Three strictly correlated electrons in a dome-shaped cloud with a dome-shaped core

In continuous three-dimensional space, three electrons have a density ρ that is the sum of a part ∝ (1 − r²/4)³ for r < 2, holding 1.5, and a part ∝ (1 − r²/100)^(3/2) for r < 10, holding 1.5. Pairs at distance d repel with w = 1/d. V is the least mean repulsion of any plan, a joint distribution of the 3 positions with density ρ.

Bounds on V are rounded outwards (lower ones down, upper ones up), and percentages come from the printed numbers unless stated otherwise.

A first bound uses only ∫r²ρ = 1.5·(12/11) + 1.5·37.5 = 2547/44. As Σ_{i<j} d² = 3Σ|r_i|² − |Σr_i|², the mean d² of the 3 pairs is at most 1·(2547/44) ≈ 57.9, and since w is falling and convex in d², V is at least 3 times w at that d²: V ≥ 0.394.

Upper bounds. The mean number N(r) within r is 1, 2 at r = 1.15, 5.00. Cut ρ into 1200 thin shells of equal weight, deal them into 400 equally likely configurations, optimize each one's angles and rotate it at random. Placing electrons at N(r) = t, 1 + t, 2 + t for 0 < t < 1 gives V ≤ 0.6559, the zigzag t, 2 − t, 2 + t gives 0.6059, and annealing the deal gives 0.6059 (2 s).

Lower bounds. Suppose w ≥ g = u(r) + u(r′) + Σ_{l≤L} K_l(r, r′) P_l(cos θ) at all radii and mutual angles θ, where each kernel K_l is positive semidefinite. Summed over all pairs and self-pairs, its term is a sum of squared multipole moments, which average at least those of ρ (zero for l > 0). So V ≥ 2∫ρu + ½∬ρρK₀ − ½Σ∫ρK_l(r, r). A semidefinite program finds g in 18 radial splines, and interval arithmetic checks it everywhere, lowering it slightly where needed. Gaps to the best plan are relative to its repulsion:
L | unknowns | V ≥ | gap | time | g at r = r′ = 1.7
0 | 171 | 0.5754 | 5.0% | 5 s | 0.291
1 | 342 | 0.6019 | 0.66% | 6 s | 0.334 + 0.044 cos θ
2 | 513 | no gain | 0.66% | 5 s | 0.334 + 0.044 cos θ
3 | 684 | no gain | 0.66% | 6 s | 0.334 + 0.044 cos θ
Terms of g under 0.0005 in size are left out.

So 0.6019 ≤ V ≤ 0.6059. What follows is uncertified. In the best plan, multipole fluctuations account for 51% of the unrounded gap (l = 0) and 22% (l = 1). The rest is any other l, w − g on the plan's pairs, and discretization.

The bound's derivative approximates the Kantorovich potential v = δV/δρ; a trap −v would balance the repulsion. The last three columns are averages over the best plan, for an electron at r and for the count within r:
r | N(r) | ρ | v − v(8) | r² × outward force | distance to nearest neighbour | count's variance
0.57 | 0.20 | 0.23 | 0.587 | 0.01 | 4.5 | 0.16
0.89 | 0.60 | 0.15 | 0.551 | 0.14 | 2.4 | 0.24
1.1 | 0.93 | 0.10 | 0.516 | 0.23 | 2.3 | 0.07
1.3 | 1.21 | 0.058 | 0.481 | 0.33 | 2.3 | 0.17
1.7 | 1.51 | 0.0074 | 0.412 | 0.48 | 2.5 | 0.25
4.1 | 1.80 | 0.00092 | 0.171 | 1.00 | 4.5 | 0.16
5.4 | 2.10 | 0.00072 | 0.0965 | 1.30 | 5.4 | 0.09
6.5 | 2.41 | 0.00053 | 0.0490 | 1.65 | 6.2 | 0.24
8 | 2.80 | 0.00026 | 0 | 1.90 | 7.9 | 0.16

How closely the rounded series for g follow w at r = r′ = 1.7:
θ | w | L = 1 | L = 2
15° | 2.253 | 0.377 | 0.377
30° | 1.136 | 0.372 | 0.372
45° | 0.769 | 0.365 | 0.365
60° | 0.588 | 0.356 | 0.356
75° | 0.483 | 0.345 | 0.345
90° | 0.416 | 0.334 | 0.334
105° | 0.371 | 0.323 | 0.323
120° | 0.340 | 0.312 | 0.312
150° | 0.304 | 0.296 | 0.296
180° | 0.294 | 0.290 | 0.290

Each program's dual is a relaxed pair distribution. In any plan 3 + 2⟨Σ_{i<j} P_l(cos θ)⟩ is a mean square, but these distributions need to keep it nonnegative only for l ≤ L:
l | L = 1 | L = 2 | plan
1 | 0.3 | 0.4 | 0.6
2 | 4 | 4 | 4
3 | 2.0 | 2.0 | 1.8
4 | 5 | 5 | 4
5 | 1.0 | 1.0 | 2.7
6 | 5 | 5 | 4

Some of the plan's configurations, as radii and angles from the outermost, with their repulsion before rounding:
5.5 at 0°, 4.5 at 148°, 0.45 at 86°: repulsion 0.498
6.1 at 0°, 3.6 at 140°, 0.67 at 74°: repulsion 0.520
6.8 at 0°, 1.7 at 127°, 0.82 at 65°: repulsion 0.680
7.6 at 0°, 1.4 at 114°, 0.95 at 76°: repulsion 0.686
8.7 at 0°, 1.2 at 101°, 1.1 at 87°: repulsion 0.662